Lower bounds from smaller clusters, for charges (−1, −1, +2, +1) of masses (10, 10, 2, 1) in a plane

Four point charges move in a continuous plane, with H = Σ pᵢ²/2mᵢ + Σᵢ<ⱼ qᵢqⱼ/rᵢⱼ and ħ = 1. Particles 1 to 4 have charges −1, −1, +2, +1 and masses 10, 10, 2, 1. E is the bottom of the spectrum, at zero total momentum, with identical particles symmetric in space. Labels such as 13 name groups of particles. Bound E by splitting H.

Bounds are rounded outwards (lower ones down, upper ones up). Gaps, and percentages of them, come from the printed numbers.

If H is split into pieces, E is at least the sum of their ground energies. An attraction −g/r with kinetic energy νk²/2, where the momentum k is conjugate to the separation, has the ground energy −2g²/ν. An isolated pair has ν = 1/mᵢ + 1/mⱼ:
attracting pairs | g | ν | energy alone
13, 23 | 2 | 0.6 | −40/3
14, 24 | 1 | 1.1 | −20/11

Drop the repulsions (12, 34) and divide each particle's kinetic energy equally among its attractions. Rounded down, the pairs get ν₁₃ = ν₂₃ = 0.3; ν₁₄ = ν₂₄ = 0.55, so E ≥ −2[2 × 4/0.3 + 2 × 1/0.55] ≥ −60.607. Better, particle 1 gives all to 13; 2 gives all to 23; 3 gives 0.5 to 13 and 0.5 to 23; 4 gives 0.5 to 14 and 0.5 to 24. Then ν₁₃ = ν₂₃ = 0.35; ν₁₄ = ν₂₄ = 0.5, and E ≥ −2[2 × 4/0.35 + 2 × 1/0.5] ≥ −53.715.

At zero total momentum p₁ can be eliminated, and any combination Σcₙpₙ with cⱼ − cᵢ = 1 (and c₁ = 0) is conjugate to the separation of i and j. A semidefinite program picks
k₁₃ = 0.457p₂ + p₃ + 0.285p₄, ν₁₃ = 0.461
k₁₄ = 0.076p₂ + 0.047p₃ + p₄, ν₁₄ = 0.565
k₂₃ = −0.457p₂ + 0.543p₃ − 0.173p₄, ν₂₃ = 0.461
k₂₄ = −0.076p₂ − 0.029p₃ + 0.924p₄, ν₂₄ = 0.565
To three decimals, Σνk² is 0.199p₂² + 0.599p₃² + 1.099p₄² + 0.199p₂·p₃ + 0.2p₂·p₄ + 0.199p₃·p₄, and twice the kinetic energy is 0.2p₂² + 0.6p₃² + 1.1p₄² + 0.2p₂·p₃ + 0.2p₂·p₄ + 0.2p₃·p₄. Unrounded, the latter minus the former is positive semidefinite. So E ≥ −2[2 × 4/0.461 + 2 × 1/0.565] ≥ −41.787.

A triple can also keep part of a repulsion. Each takes a positive part of the kinetic form, which fixes its three ν (rounded here, with their shares of the isolated values; the rest of each is spent in triples that lack that pair). Its energy is at least inf (hφ)/φ for its Hamiltonian h and any φ > 0 (Barta). Here log φ is a polynomial of 255 terms in compactified distances, and Bernstein expansions verify the infimum. With optimized shares:
134 (and likewise 234): potential −0.46/r₁₃ − 1/r₁₄ + 1/r₃₄, with ν₁₃ = 0.1287 (21%), ν₁₄ = 0.6073 (55%), ν₃₄ = 0.4178 (28%). Its pair 14 alone would have −3.293, and the triple is above −3.3310.
123: potential −1.54/r₁₃ − 1.54/r₂₃ + 1/r₁₂, with ν₁₃ = 0.4540 (76%), ν₂₃ = 0.4540 (76%), ν₁₂ = 0.0959 (48%). Its pair 13 alone would have −10.45, and the triple is above −15.8141.
No attraction goes to 124. So E ≥ −2 × 3.3310 − 15.8141 ≥ −22.477.

From above, the separately calculated fragments 123 + 4 give E ≤ −21.684, which 200 correlated Gaussians don't improve. Relative to that energy:
pieces | E ≥ | gap | seconds
pairs, equal shares | −60.607 | 180% | –
pairs, tuned shares | −53.715 | 148% | –
pairs, mixed momenta | −41.787 | 93% | 0.02
triples | −22.477 | 3.7% | 74
Thus −22.477 ≤ E ≤ −21.684, from the row for triples. Triples close 96% of the gap that pairs leave.

The rest is uncertified. The triples' own trial energies add up to −22.277, so up to about 25% of their gap comes from bounding them, and the rest from the splitting. With the repulsions dropped, the best triples would give about −39.4. The last column is the loss, relative to |E|, of the best splitting without that triple and its copies.
triple | loss without it
134 (×2) | 26%
123 | 56%